18 spin-polarized electrons on Haldane's sphere at 2l = 27 with gate-screened repulsion in the n = 2 level

N = 18 spin-polarized electrons share the 28 orbitals of one Landau level on a sphere, a finite shell with l = 27/2. That is the value 2l = (3/2) N of the conjugate Laughlin ν = 2/3 state. With n_m the number of pairs of angular momentum 2l − m (m odd), and Haldane's pseudopotentials V_m as coefficients,
H = 0.3251 n₁ + 0.2873 n₃ + 0.2302 n₅ + 0.1681 n₇ + 0.1377 n₉ + 0.1189 n₁₁ + 0.1061 n₁₃ + 0.0969 n₁₅ + 0.0902 n₁₇ + 0.0853 n₁₉ + 0.0818 n₂₁ + 0.0794 n₂₃ + 0.0779 n₂₅ + 0.0773 n₂₇.
These are the rounded values for 1/r − 1/√(r² + 100) (in units of e²/εℓ) in the n = 2 Landau level, with r the chord in magnetic lengths ℓ and radius √(23/2). There is no neutralizing background. Bound the ground-state energy E.

Bounds are rounded outwards (lower ones down, upper ones up), and the certificate's constant down. Gaps come from the printed numbers.

The 14 numbers n_m ≥ 0 sum to 153. Spread evenly over the pair states they give 27.793, the mean energy of all 1.3×10⁷ states. The occupations 1111100000001111111111111000 of the L_z orbitals give E ≤ 27.149. An unrestricted determinant (0.3 s) gives E ≤ 27.116. The best vector in 246,448 occupation states (110 s) gives E ≤ 27.025. Gaps to the best upper bound are given as shares of the 0.768 gained below that mean.

Minimizing ⟨H⟩ over mean n_m, under conditions that every state obeys, bounds E from below. The rank-k density multipole has the square G_k = 18 + 2 Σ R_k(m) n_m ≥ 0, where the 6j symbol in R_k(m) = 28(−1)^m{27/2 27/2 27−m; 27/2 27/2 k} makes it a polynomial in x = (27 − m)(28 − m)/391.5 − 1: R₁ = x, R₂ = (783 x² + 2 x − 261)/520. The ten holes form h_m = n_m − (2/7) w_m ≥ 0 pairs in a channel of w_m states, so n₁ ≥ 106/7, n₃ ≥ 14, n₅ ≥ 90/7 and so on.
With G₁ alone, the minimum 22.646 has n₇ = 675/13 and n₉ ≈ 101.08, where R₁ ≈ 0.073, −0.126 and G₁ = 0. Dually, with rounded multipliers, every V_m ≥ 0.1569 + 0.1526 R₁, and Σ R_k n_m ≥ −9, so E ≥ 153·0.1569 − 9·0.1526 ≥ 22.632.
With G₁ and G₂ alone, the minimum 25.857 has n₁ ≈ 32.90, n₉ ≈ 97.30 and n₂₇ ≈ 22.79, where R₂ ≈ 0.448, −0.478, 1.000 and G₁ = G₂ = 0. Dually, again with rounded multipliers, every V_m ≥ 0.1809 + 0.1535 R₁ + 0.0499 R₂, so E ≥ 153·0.1809 − 9·0.2034 ≥ 25.847.
With G₁, …, G₅ alone, the minimum 25.999 has n₁ ≈ 28.53, n₇ ≈ 47.40, n₉ ≈ 43.66, n₁₉ ≈ 3.67 and n₂₁ ≈ 29.75, where R₅ ≈ −0.416, 0.159, −0.207, 0.386, 0.100 and G₁ = G₂ = G₃ = G₅ = 0.
With G₁, …, G₆ alone, the minimum 26.194 has n₁ ≈ 26.71, n₅ ≈ 3.08, n₇ ≈ 72.04, n₁₃ ≈ 2.59, n₁₅ ≈ 33.75 and n₂₇ ≈ 14.83, where R₆ ≈ −0.465, 0.164, −0.267, 0.337, 0.190, 1.000 and G₁ = G₂ = G₃ = G₅ = G₆ = 0.
Each row gives the bound, and the multipole that its minimum violates most, both from unrounded n_m.
conditions | E ≥ | gap | worst multipole | time
G_k, k ≤ 1 | 22.646 | 570% | G₂ = −130 | <1 ms
G_k, k ≤ 2 | 25.857 | 152% | G₅ = −95 | <1 ms
G_k, k ≤ 3 | 25.857 | 152% | G₅ = −95 | <1 ms
G_k, k ≤ 4 | 25.857 | 152% | G₅ = −95 | <1 ms
G_k, k ≤ 5 | 25.999 | 134% | G₆ = −76 | 2 ms
G_k, k ≤ 6 | 26.194 | 108% | G₇ = −88 | 2 ms
G_k, k ≤ 8 | 26.689 | 44% | G₁₁ = −36 | 2 ms
G_k, k ≤ 10 | 26.699 | 42% | G₁₁ = −48 | 3 ms
G_k, k ≤ 12 | 26.769 | 33% | G₁₆ = −19 | 4 ms
G_k, k ≤ 16 | 26.779 | 32% | G₂₃ = −5.7 | 5 ms
G_k, k ≤ 20 | 26.779 | 32% | G₂₃ = −5.7 | 10 ms
G_k, k ≤ 27 | 26.788 | 31% | all ≥ 0 | 10 ms
all G_k, holes | 26.813 | 28% | all ≥ 0 | 20 ms
Onsager's choice, subtracting the potential's own multipole expansion, gives 25.747 (gap 166%).

A rounded certificate for the full linear program subtracts
0.08207 G₁ + 0.0277 G₂ + 0.00786 G₅ + 0.00996 G₆ + 0.00477 G₇ + 0.00098 G₁₁ + 0.00048 G₁₆ + 0.00169 G₁₇ + 0.00647 h₃ + 0.00594 h₅ + 0.00121 h₁₇ + 0.00188 h₁₉ + 0.00575 h₂₇
from H, leaving the constant −2.254195 and pair energies ≥ 0.189976. So E ≥ 153·0.189976 − 2.254195 ≥ 26.812. The best trial state's excess of 0.213 over that sits, by unrounded values, in G₆ (20%), G₅ (18%), G₂ (16%), G₇ (13%), h₅ (10%) and h₃ (8%), with the other 15% in smaller terms. The unrounded certificate, which isn't printed, proves the stronger 26.813.

For cubic O, O†O + OO† has no three-body part, so it constrains the n_m too. Its positivity for O = a†a†a† (T1: 36 blocks up to 5×5, 60 ms) gives 26.817 (gap 27%). Adding O = a†a†a (T2: 40 blocks up to 14×14, 0.2 s) gives 26.946 (gap 10%). In all, 26.946 ≤ E ≤ 27.025, with the lower bound from the run with T2, whose own certificate isn't printed.

The mean n_m for m ≤ 19 at each optimum, and the structure factor from all the unrounded n_m (uncertified):
m | x | spread evenly | linear program | + T1, T2 | best trial
1 | 0.79 | 21.45 | 20.96 | 22.11 | 20.54
3 | 0.53 | 19.83 | 14.00 | 15.66 | 16.59
5 | 0.29 | 18.21 | 12.86 | 13.95 | 16.41
7 | 0.07 | 16.60 | 31.08 | 19.66 | 19.05
9 | −0.13 | 14.98 | 11.94 | 15.42 | 16.65
11 | −0.31 | 13.36 | 16.84 | 16.68 | 15.07
13 | −0.46 | 11.74 | 11.58 | 13.57 | 12.38
15 | −0.60 | 10.12 | 7.78 | 11.52 | 10.35
17 | −0.72 | 8.50 | 6.00 | 8.86 | 8.42
19 | −0.82 | 6.88 | 4.86 | 6.33 | 6.58
G_k/18 for k = 1, …, 12, linear program: 0, 0, 0.36, 1.56, 0, 0, 0, 0.46, 1.01, 0.40, 0, 0.18.
+ T1, T2: 0.001, 0.04, 1.19, 0.42, 0.16, 0.14, 0.23, 0.40, 0.50, 0.41, 0.32, 0.38.
Best trial: 0.002, 0.07, 0.74, 0.65, 0.27, 0.24, 0.32, 0.44, 0.45, 0.43, 0.41, 0.44.

Adding ⟨H⟩ ≤ 27.025 and extremizing each quantity proves that every ground state has 18.41 ≤ ⟨n₁⟩ ≤ 22.81, 14.00 ≤ ⟨n₃⟩ ≤ 19.53, 1.52 ≤ ⟨G₃⟩ ≤ 23.80 and G₁ ≤ 1.06. As L(L + 1) = 195.75 G₁, its angular momentum is L ≤ 13, out of a possible 90.